Enclosing the natural occupation numbers of SiF

SiF has a bond of 1.62 Å, with z pointing from Si to F. Ĥ is the Coulomb Hamiltonian of 11 electrons (12 more are frozen) in 8 orbitals: 5σ² 6σ² 2π⁴ 7σ² 3π¹ of Hartree–Fock (ROHF) in cc-pVTZ, and the 2 virtual combinations closest to the STO-3G space. Its rounded integrals define a finite-basis problem, not the continuum one. Energies are in mEh, with totals counted from E(ROHF) = −388.409 Eh. The spin-averaged Fock levels are 5σ −1588 (91% on F), 6σ −750 (79% on F), 2π −665/−657, 7σ −467 (88% on Si), 3π −95/141 and 8σ 404 (82% on Si). Percentages are uncertified weights of orbitals on atoms and, below, of vectors in excitations i → a of the ROHF determinant (only the largest are listed).

ψ is the lowest of 252 ²B₁ states (in C₂v), and n₁ ≥ … ≥ n₈ are the eigenvalues of its spin-summed one-electron density matrix. Given sharp floors L under its energy and β under the next level, bound them from the energies E and occupations of trial states φ: Ritz vectors in the Hartree–Fock determinant's Krylov spaces. Bounds are rounded outwards. Widths are taken from the printed bounds; other table entries, intermediate steps and diagnostics use unrounded values.

As an exception, sums of occupations come from their rounded bounds. The margin (±) from Weyl's inequality is rounded up.

The second ²B₁ level (89% 2π → 3π), rounded down, is β = 369. A verified Cholesky factorization of Ĥ − β plus a rank-one term proves that only ψ lies below it (this step needs the whole matrix, and is not timed below). A converged Temple bound gives L ≈ −28.991. By Eckart, the angle between φ and ψ has sin²θ ≤ (E − L)/(β − L). Half of any orbital's occupation is a probability, sin²α, and no measurement separates two states by more than their angle, so α moves by at most θ. By min–max this holds for each n_k.

Krylov 4 lies 1.0623 above L, so θ ≤ arcsin √(1.0623/397.991) ≈ 0.05169. Its n₇ = 0.0270 has α = 0.1165, so ψ's lies between 2 sin²(0.1165 − θ) and 2 sin²(0.1165 + θ), in [0.008, 0.057]. Its n₅ = 1.9721 has α = 1.4523, so ψ's lies between 2 sin²(1.4523 − θ) and 2 sin²(1.4523 + θ), in [1.942, 1.992]. Weyl's inequality with the trace distance gives only n₇ = 0.0270 ± 0.104, which does not even prove it positive. The last column divides by the uncertified true n₇ = 0.0358.
φ | dimension | ms to find φ | E − L | θ ≤ | true θ (uncertified) | n₅ of φ | of ψ | n₇ of φ | of ψ | width/n₇
ROHF | 1 | <0.1 | 29.0 | 0.274 | 0.17 | 2 | [1.854, 2] | 0 | [0, 0.146] | 4.1
Krylov 2 | 2 | 0.8 | 7.72 | 0.140 | 0.093 | 1.9894 | [1.910, 2] | 0.0134 | [0, 0.097] | 2.7
Krylov 4 | 4 | 1 | 1.06 | 0.0517 | 0.035 | 1.9721 | [1.942, 1.992] | 0.0270 | [0.008, 0.057] | 1.4
Krylov 6 | 6 | 2 | 0.156 | 0.0198 | 0.014 | 1.9644 | [1.953, 1.975] | 0.0345 | [0.024, 0.046] | 0.61
Krylov 8 | 8 | 2 | 0.0346 | 0.00933 | 0.0072 | 1.9635 | [1.958, 1.969] | 0.0359 | [0.0310, 0.0410] | 0.28
Krylov 12 | 12 | 3 | 0.00137 | 0.00186 | 0.0013 | 1.9637 | [1.9627, 1.9648] | 0.0359 | [0.0349, 0.0369] | 0.056
Krylov 16 | 16 | 3 | 3.94×10⁻⁵ | 0.000315 | 0.00021 | 1.9638 | [1.96364, 1.96399] | 0.0358 | [0.03561, 0.03595] | 0.0095

With Krylov 16's θ ≤ 0.000315:
occupation | φ's natural orbital | in φ | α | in ψ
n₁ | 84% 5σ | 1.99991 | 1.56408 | [1.999901, 1.999919]
n₂ | 100% 2π | 1.99774 | 1.53720 | [1.997701, 1.997786]
n₃ | 100% 2π | 1.99399 | 1.51596 | [1.99392, 1.99407]
n₄ | 81% 6σ | 1.99077 | 1.50282 | [1.99068, 1.99086]
n₅ | 96% 7σ | 1.96382 | 1.43588 | [1.96364, 1.96399]
n₆ | 100% 3π | 1.00205 | 0.78642 | [1.0014, 1.0027]
n₇ | 100% 3π | 0.03578 | 0.13415 | [0.03561, 0.03595]
n₈ | 100% 8σ | 0.01593 | 0.08937 | [0.01582, 0.01605]

The weak occupations, from n₇ on, add up to [0.05143, 0.05200], while 11 less the others gives [0.0506, 0.0528]. Between 0.02 and 1.98, a common rule for choosing active orbitals, lie n₅ to n₇, and provably no others. Lowering L by 0.1 would widen n₇ to [0.027, 0.045], by 1 to [0.014, 0.068] and by 10 to [0, 0.166].

Varying Si–F, with new orbitals, Krylov 16 gives:
Si–F | E − L | β − L | θ ≤ | n₅ of φ | of ψ | n₇ of φ | of ψ
1.62 Å | 3.94×10⁻⁵ | 398 | 0.000315 | 1.9638 (7σ) | [1.96364, 1.96399] | 0.0358 (3π) | [0.03561, 0.03595]
1.90 Å | 0.000111 | 307 | 0.000601 | 1.9576 (7σ) | [1.95728, 1.95798] | 0.0388 (3π) | [0.03845, 0.03912]
2.20 Å | 0.000663 | 239 | 0.00167 | 1.9523 (7σ) | [1.9512, 1.9533] | 0.0393 (3π) | [0.0383, 0.0403]
2.60 Å | 0.00123 | 181 | 0.00261 | 1.9472 (6σ) | [1.9455, 1.9489] | 0.0380 (3π) | [0.0365, 0.0395]